Free energy of the three-state Potts ferromagnet in a field on the square lattice

The infinite square lattice has a site at each integer (x,y). Bonds join sites that differ by (1,0) or (0,1). Each site has a colour a, b or c. δᵢⱼ is 1 for equal colours, uᵢ is 1 for colour a, and both are otherwise 0. The Boltzmann weight has a factor 3^δᵢⱼ for each bond and (2/3)^uᵢ for each site. Bound κ = lim Z^(1/N), where Z sums these weights on a rectangle of N sites with free boundaries. The free energy per site is −kT ln κ.

Bounds are rounded outwards (lower ones down, upper ones up). Gaps and percentages come from the printed numbers.

Let λₙ and μₙ be the growth factors of Z per row on an open strip and on a cylinder, with rows of n sites. Building Z column by column instead uses a matrix S that is symmetric, because the weights are mirror symmetric. It is also positive semidefinite, by Schur's product theorem, since the matrix of weights along a bond of a row is. Rayleigh's principle for S, with half of a strip as trial vector, gives κ^(n−m) ≥ λₙ/λₘ for any m < n, and tr Sⁿ gives κⁿ ≤ μₙ (Calkin–Wilf).

Each growth factor is the top eigenvalue of a transfer matrix T. Rows equivalent under spatial symmetry or exchanging b with c form one class. Entry (i, j) sums the weights of all rows of class j that can follow one of class i.

Strip of 1, on a, b: 3T = [6 6; 2 12], so λ₁ = (9 + √21)/3 ≈ 4.5275.
Strip of 2, on aa, ab, bb, bc: 3T = [36 24 18 6; 12 28 36 12; 4 16 90 18; 4 16 54 30] maps (8, 10, 17, 13) to (912, 1144, 1956, 1500), so 912/8 ≤ 3λ₂ ≤ 1500/13. Numerically, λ₂ ≈ 38.332.
Cylinder of 2, joined both ways round, on aa, ab, bb, bc: 3T = [108 24 54 6; 36 28 108 12; 12 16 270 18; 12 16 162 30] maps (13, 17, 35, 23) to (3840, 5000, 10292, 6788), so 10292/35 ≤ 3μ₂ ≤ 3840/13. Numerically, μ₂ ≈ 98.047.
Strip of 3, on aaa, aab, aba, abb, abc, bab, bac, bbb, bbc, bcb: 9T = [648 432 72 216 72 36 36 162 108 18; 216 504 24 252 84 72 72 324 216 36; 216 144 144 432 144 12 12 324 216 36; 72 168 48 612 132 24 24 810 432 54; 72 168 48 396 204 24 24 486 432 90; 72 288 8 144 48 180 108 810 324 90; 72 288 8 144 48 108 180 486 540 54; 24 96 16 360 72 60 36 2268 648 108; 24 96 16 288 96 36 60 972 1080 108; 24 96 16 216 120 60 36 972 648 252] maps (7, 9, 9, 16, 12, 14, 12, 31, 20, 18) to (21834, 28188, 28068, 49170, 37182, 43074, 36558, 94284, 61836, 54972), so 94284/31 ≤ 9λ₃ ≤ 28188/9. Numerically, λ₃ ≈ 339.66.
Cylinder of 3, on aaa, aab, abb, abc, bbb, bbc: 3T = [648 216 108 36 162 54; 216 192 156 52 324 108; 72 104 228 52 810 198; 72 104 156 76 486 234; 24 48 180 36 2268 324; 24 48 132 52 972 468] maps (8, 11, 22, 15, 53, 27) to (20520, 28140, 55792, 38368, 134172, 68556), so 134172/53 ≤ 3μ₃ ≤ 20520/8. Numerically, μ₃ ≈ 844.22.

Each eigenvalue lies between a Rayleigh quotient and the largest ratio (Tv)ᵢ/vᵢ of a positive vector (Collatz–Wielandt), and what follows uses those enclosures unrounded, or the exact values. The table takes the best m, and gives the least gap so far in ln κ over the estimated entropy, Δ ≈ 0.19 per site.
n | m | κ ≥ | κ ≤ | gap/Δ | time
2 | 1 | 8.4664 | 9.9019 | 82% | <0.01 s
3 | 2 | 8.8611 | 9.4512 | 34% | <0.01 s
4 | 3 | 9.0160 | 9.3342 | 18% | <0.01 s
5 | 4 | 9.0898 | 9.2905 | 11% | <0.01 s
6 | 5 | 9.1344 | 9.2709 | 7.8% | <0.01 s
7 | 6 | 9.1650 | 9.2611 | 5.5% | 0.02 s
8 | 7 | 9.1871 | 9.2559 | 3.9% | 0.07 s
9 | 8 | 9.2035 | 9.2530 | 2.8% | 0.2 s
10 | 9 | 9.2156 | 9.2514 | 2.0% | 0.8 s
11 | 10 | 9.2246 | 9.2504 | 1.5% | 3 s
12 | 11 | 9.2313 | 9.2498 | 1.1% | 13 s

The trial vector may also weight the states a, b, c along each side of the strip: (1, 3, 1) lifts λ₂/λ₁ from 8.4664 to 9.2389, and (1, 2, 1) lifts √(λ₅/λ₃) from 9.0529 to 9.2480.

Altogether 9.2480 ≤ κ ≤ 9.2498, so 2.22440 ≤ ln κ ≤ 2.22461. Averaging each interaction independently, like Pauling, gives κ ≈ 8/3 × (27/16)² = 7.5938, whose logarithm lies 104% of Δ below the lower bound.